Ground-state bootstrap of a Kerr oscillator with three-photon driving

A bosonic mode a has, with no cut-off on the number of quanta,
  H = 0.25a†³a³ − 0.5a†²a² + a†a − 0.5(a†³ + a³).
Bound its lowest eigenvalue E₀ on both sides.

Bounds, including derived ones, are rounded outwards (lower ones down, upper ones up). Widths and growth factors come from the printed numbers, and keep two significant digits.

H conserves a†a modulo 3. Means are taken in a ground state, averaged over all phase rotations that fix H and complex conjugation, so they are real. The equation of motion is
  [a, H] = 0.75a†²a³ − a†a² − 1.5a†² + a
For y(m, n) = ⟨a†ᵐaⁿ⟩, stationarity is the recursion
  0.75(m − n) y(m + 2, n + 2) + 0.25(m − n)(3m + 3n − 7) y(m + 1, n + 1) + 1.5n y(m + 2, n − 1) − 1.5m y(m − 1, n + 2) + 0.25(m − n)(m² + mn + n² − 5m − 5n + 8) y(m, n) + 1.5n(n − 1) y(m + 1, n − 2) − 1.5m(m − 1) y(m − 2, n + 1) + 0.5n(n − 2)(n − 1) y(m, n − 3) − 0.5m(m − 2)(m − 1) y(m − 3, n) = 0
Some of its first cases, as ⟨[O, H]⟩ = 0, are
  O = a³: 2.25⟨a†²a⁵⟩ + 1.5⟨a†a⁴⟩ − 4.5⟨a†²a²⟩ + 1.5⟨a³⟩ − 9⟨a†a⟩ − 3 = 0
  O = a†a⁴: 2.25⟨a†³a⁶⟩ + 6⟨a†²a⁵⟩ + 1.5⟨a⁶⟩ − 6⟨a†³a³⟩ + 3⟨a†a⁴⟩ − 18⟨a†²a²⟩ − 12⟨a†a⟩ = 0
No operator lowers the ground energy, so ⟨O†[H, O]⟩ ≥ 0:
  O = a: −0.75⟨a†³a³⟩ + ⟨a†²a²⟩ + 1.5⟨a³⟩ − ⟨a†a⟩ ≥ 0
  O = a†: 0.75⟨a†³a³⟩ + 1.25⟨a†²a²⟩ − 1.5⟨a³⟩ − ⟨a†a⟩ + 1 ≥ 0
  O = a†a: 4.5⟨a³⟩ ≥ 0
  O = a²: −1.5⟨a†⁴a⁴⟩ + 0.5⟨a†³a³⟩ + 3⟨a†a⁴⟩ − ⟨a†²a²⟩ + 3⟨a³⟩ ≥ 0
  O = a†²: 1.5⟨a†⁴a⁴⟩ + 11.5⟨a†³a³⟩ − 3⟨a†a⁴⟩ + 16⟨a†²a²⟩ − 9⟨a³⟩ + ⟨a†a⟩ + 2 ≥ 0

For a short certificate, H equals −1.27 + Σ v†Gv, where the positive pivots of G's Gaussian elimination show that it is a sum of squares:
  v = (a³, 1), G = [0.03321, −0.09484; −0.09484, 0.27986], pivots ≈ 0.033, 0.0090
    v†Gv = 0.03321a†³a³ − 0.09484(a†³ + a³) + 0.27986
  v = (a†²a, a², a†), G = [0.03549, 0.07653, −0.1812; 0.07653, 0.16537, −0.391; −0.1812, −0.391, 0.9254], pivots ≈ 0.035, 3.4×10⁻⁴, 5.1×10⁻⁵
    v†Gv = 0.03549a†³a³ + 0.07653(a†⁴a + a†a⁴) − 0.05507a†²a² − 0.391(a†³ + a³) + 0.27158a†a + 0.9254
  v = (a†a², a†², a), G = [0.1813, −0.07653, −0.3293; −0.07653, 0.03237, 0.1389; −0.3293, 0.1389, 0.59894], pivots ≈ 0.18, 6.5×10⁻⁵, 6.6×10⁻⁴
    v†Gv = 0.1813a†³a³ − 0.07653(a†⁴a + a†a⁴) − 0.44493a†²a² − 0.01416(a†³ + a³) + 0.72842a†a + 0.06474
So E₀ ≥ −1.27.

By themselves, squares O†O with O above degree 3 add nothing, since their leading terms can't cancel. They count in the rows that impose both ⟨O†O⟩ ≥ 0 and ⟨O†[H, O]⟩ ≥ 0. The table has the least and greatest ⟨H⟩ that the constraints allow, for all O up to a degree, from exactly checked semidefinite duals. The width between them is relative to 0.359, the best upper bound's gain over the best coherent state, whose energy is about −0.833.

constraints | free moments | lower | upper | width | seconds
squares only | 6 | −1.259 | none | — | 0.03
both, degree 3 | 9 | −1.259 | 0.225 | 4.1 | 0.07
both, degree 4 | 11 | −1.213 | −0.475 | 2.1 | 0.09
both, degree 5 | 13 | −1.192237 | −0.929 | 0.73 | 0.1
both, degree 6 | 16 | −1.192224289 | −1.026 | 0.46 | 0.1
both, degree 7 | 18 | −1.192224289 | −1.192224288 | 2.8×10⁻⁹ | 0.4

A trial state with 70 oscillator states gives E₀ ≤ −1.192224288. With constraints left out at degree 6, and a looser tolerance that alone can cost up to 4×10⁻⁹, each bound's distance from the opposite end of the best interval, [−1.192224289, −1.192224288], grows by the factor in brackets:

restriction | lower | upper
O above degree 3 only annihilates | −1.246 (×5.4×10⁷) | −0.846 (×2.1)
O above degree 3 has at most one creation operator | −1.227 (×3.5×10⁷) | −0.854 (×2.0)
⟨O†[H, O]⟩ ≥ 0 only to degree 5, stationarity kept | −1.192224291 (×3.0) | −0.942 (×1.5)
⟨O†O⟩ only to degree 5 | −1.1922254 (×1100) | −0.953 (×1.4)

With ⟨H⟩ at most the trial state's energy, the constraints bound other means, beside uncertified values.

mean of | certified at degree 6 | an optimum with squares only
a†a | [1.60927, 1.60928] | 1.75
a†²a² | [3.82189, 3.82190] | 4.39

The best coherent state, rounded to a = 1.4, gives E₀ ≤ −0.822. On the Fock states |0⟩, |3⟩, |6⟩, |9⟩,
  H = [0, −0.5√6, 0, 0; −0.5√6, 1.5, −√30, 0; 0, −√30, 21, −3√14; 0, 0, −3√14, 99],
and the vector (1, 0.97, 0.25, 0.03) gives E₀ ≤ −1.19138. The ratio ⟨a†²a²⟩/⟨a†a⟩² is in [1.4757, 1.4758], so the quanta are bunched.